Free energy of the Ising ferromagnet on a three-dimensional net with coordination 3, 4, 5 and 6

The infinite net has sites A, B, C and D in each cell (x,y,z). The bonds are A–B, A–B(0,−1,0), A–D(−1,0,−1), B–C, B–C(−1,0,0), B–C(0,0,−1), B–D, C–D, C–D(0,1,0) and their translates, where a bare letter means cell 0. Each site has a spin + or −, and δᵢⱼ is 1 for equal spins and 0 otherwise. The Boltzmann weight has a factor (3/2)^δᵢⱼ for each bond. Up to a shift of the energy's zero, that is H = −ΣJσᵢσⱼ with βJ = 0.203. Z sums these weights on a box of N sites with free boundaries. Bound p = lim (ln Z)/N, which is −βf per site.

Bounds are rounded outwards (lower ones down, upper ones up). Gaps and percentages come from the printed numbers.

The best product state found is uniform. By Gibbs–Bogoliubov, p is at least any state's entropy plus its mean log weight, here ln 2 + (9/8) ln(3/2), so p ≥ 1.1492.

Order the sites by z, then y, then x, then letter, and write the weight as a product of one factor W per site, which depends on that site and on a few earlier ones, its shield. Summing over the last site turns its W into a number R(shield), and so on backwards, so each site multiplies Z by between min R and max R. Moving a positive factor from some sites in one W to their translates in another leaves p unchanged, and can make R more even. Each site is numbered 0, and its shield 1, 2, … is the first k of its list, but always includes those before the semicolon, with which it interacts.
A: B(0,−1,0), D(−1,0,−1); C(−1,0,0), C(0,0,−1), C(0,−1,0), D(−1,1,−1), C(1,0,−1), C(0,1,−1), C(1,−1,0), D(0,1,−1)
B: A, C(−1,0,0), C(0,0,−1); C(0,−1,0), D(−1,1,−1), C(1,0,−1), C(0,1,−1), C(1,−1,0), D(0,1,−1), D(−1,0,0)
C: B; C(1,0,−1), C(0,−1,0), C(1,−1,0), C(0,1,−1), D(−1,0,0), D(0,1,−1), B(1,−1,0), D(0,0,−1), C(−1,0,0)
D: C, B, C(0,−1,0); C(1,−1,0), D(0,−1,0), C(2,−1,0), C(1,−2,0), C(1,0,−1), C(2,0,−1), D(−1,0,0)
Shield states are listed up to reversing all spins.

With nothing moved, only the sites that interact with site 0 matter.
A: W = (3/2)^(δ₀₁ + δ₀₂), so R(++) = 9/4 + 1 = 13/4, R(+−) = 2×3/2 = 3.
B: W = (3/2)^(δ₀₁ + δ₀₂ + δ₀₃), so R(+++) = 27/8 + 1 = 35/8, R(++−) = R(+−+) = R(+−−) = 9/4 + 3/2 = 15/4.
C: W = (3/2)^δ₀₁, and R = 3/2 + 1 = 5/2 always.
D: W = (3/2)^(δ₀₁ + δ₀₂ + δ₀₃), so R(+++) = 27/8 + 1 = 35/8, R(++−) = R(+−+) = R(+−−) = 9/4 + 3/2 = 15/4.
Hence 3 × 15/4 × 5/2 × 15/4 ≤ e^(4p) ≤ 13/4 × 35/8 × 5/2 × 35/8, and 1.164 ≤ p ≤ 1.262.

At k = 3, move factors from 1,2 of B to 0,3 of A; 2,3 of B to 0,2 of C; 1,2 of D to 0,1 of C and 1,3 of D to 0,3 of C.
A: W = (3/2)^(δ₀₁ + δ₀₂) · (13/12)^δ₀₃, so R(+++) = 39/16 + 1 = 55/16, R(++−) = 9/4 + 13/12 = 10/3, R(+−+) = R(+−−) = 13/8 + 3/2 = 25/8.
B: W = (3/2)^(δ₀₁ + δ₀₂ + δ₀₃) · (12/13)^(δ₁₂ + δ₂₃), so R(+++) = 486/169 + 144/169 = 630/169, R(++−) = R(+−−) = 27/13 + 18/13 = 45/13, R(+−+) = 9/4 + 3/2 = 15/4.
C: W = (3/2)^δ₀₁ · (13/12)^(δ₀₁ + δ₀₂ + δ₀₃), so R(+++) = 1.907 + 1 = 2.907, R(++−) = R(+−+) = 1.7604 + 1.0833 ≈ 2.844, R(+−−) = 1.625 + 1.174 = 2.799.
D: W = (3/2)^(δ₀₁ + δ₀₂ + δ₀₃) · (12/13)^(δ₁₂ + δ₁₃), so R(+++) = 486/169 + 144/169 = 630/169, R(++−) = R(+−+) = 27/13 + 18/13 = 45/13, R(+−−) = 3/2 + 9/4 = 15/4.
Hence, rounding outwards, 25/8 × 45/13 × 2.798 × 45/13 ≤ e^(4p) ≤ 55/16 × 15/4 × 2.908 × 15/4, and 1.162 ≤ p ≤ 1.237.

At k = 4, move factors from 1,2 of B to 0,3 of A; 1,3 of B to 0,4 of A; 2,3 of B to 0,2 of C; 2,4 of B to 0,4 of C; 2,3 of D to 0,4 of B; 1,2 of D to 0,1 of C and 1,3 of D to 0,3 of C.
A: W = (3/2)^(δ₀₁ + δ₀₂) · (27/25)^δ₀₃ · (16/15)^δ₀₄, so R(++++) = 324/125 + 1 = 449/125, R(+++−) = 243/100 + 16/15 = 1049/300, R(++−+) = 12/5 + 27/25 = 87/25, R(++−−) = 9/4 + 144/125 = 1701/500, R(+−++) = R(+−−−) = 216/125 + 3/2 = 807/250, R(+−+−) = R(+−−+) = 81/50 + 8/5 = 161/50.
B: W = (3/2)^(δ₀₁ + δ₀₂ + δ₀₃) · (25/27)^(−δ₀₄ + δ₁₂ + δ₂₃) · (15/16)^δ₁₃ · (71/72)^δ₂₄, so R(++++) = 2.889 + 0.793 = 3.682, R(+++−) = 2.713 + 0.868 = 3.581, R(++−+) = R(+−−−) = 2.2188 + 1.3696 ≈ 3.588, R(++−−) = R(+−−+) = 2.083 + 1.500 = 3.583, R(+−++) = 2.278 + 1.406 = 3.684, R(+−+−) = 2.080 + 1.498 = 3.578.
C: W = (3/2)^δ₀₁ · (27/25)^(δ₀₁ + δ₀₂ + δ₀₃) · (72/71)^δ₀₄, so R(++++) = 1.916 + 1 = 2.916, R(+++−) = 1.890 + 1.014 = 2.904, R(++−+) = R(+−++) = 1.774 + 1.080 = 2.854, R(++−−) = R(+−+−) = 1.750 + 1.095 = 2.845, R(+−−+) = 1.643 + 1.166 = 2.809, R(+−−−) = 1.620 + 1.183 = 2.803.
D: W = (3/2)^(δ₀₁ + δ₀₂ + δ₀₃) · (25/27)^(δ₁₂ + δ₁₃ + δ₂₃), so R(++++) = R(+++−) = 2.679 + 0.794 = 3.473, and otherwise R = 3.472.
Hence, rounding outwards, 161/50 × 3.577 × 2.802 × 3.472 ≤ e^(4p) ≤ 449/125 × 3.685 × 2.917 × 3.474, and 1.179 ≤ p ≤ 1.225.

Next, arbitrary moved factors are optimized for each side separately, the lower one by a local search. The upper bound is then the Markov entropy decomposition, which replaces the entropy per site by that of a site given its shield. Gaps are relative to Δ = p − 1.1493, the gain over uniformly random states, which is 0.0486 at the midpoint of the best bounds.
k | shield states | p ≥ | p ≤ | gap/Δ | time
1 | 11 | 1.164 | 1.247 | 171% | 0.04 s
2 | 12 | 1.164 | 1.234 | 144% | 0.05 s
3 | 16 | 1.164 | 1.234 | 144% | 0.06 s
4 | 32 | 1.182 | 1.218 | 74% | 0.07 s
6 | 128 | 1.191 | 1.206 | 31% | 0.1 s
8 | 512 | 1.1936 | 1.2026 | 19% | 0.2 s
10 | 2,048 | 1.1953 | 1.2005 | 11% | 1 s

The Bethe approximation, 1.1952, lies 0.21% of Δ below the best lower bound. At k = 8, the upper bound is 1.262 with nothing moved, no better with one-site factors, 1.2028 with pairs, no better with triples and 1.2026 with four-site factors, as with all factors.

The local distribution that attains the k = 10 upper bound has, uncertified, ⟨δᵢⱼ⟩ = 0.623, against 0.500 in the product state. With the weight (3/2)^(δᵢⱼ) changed to w^(δᵢⱼ), w = 15/11 gives p ≤ 1.0709 and w = 33/20 gives p ≤ 1.3387. As p is convex in ln w, with slope (9/4)⟨δᵢⱼ⟩, chords to p ≥ 1.1953 prove 0.580 ≤ ⟨δᵢⱼ⟩ ≤ 0.669, averaged over bonds. For the entropy s = p − (9/4)⟨δᵢⱼ⟩ ln(3/2) that means 0.584 ≤ s ≤ 0.672, out of ln 2 = 0.693.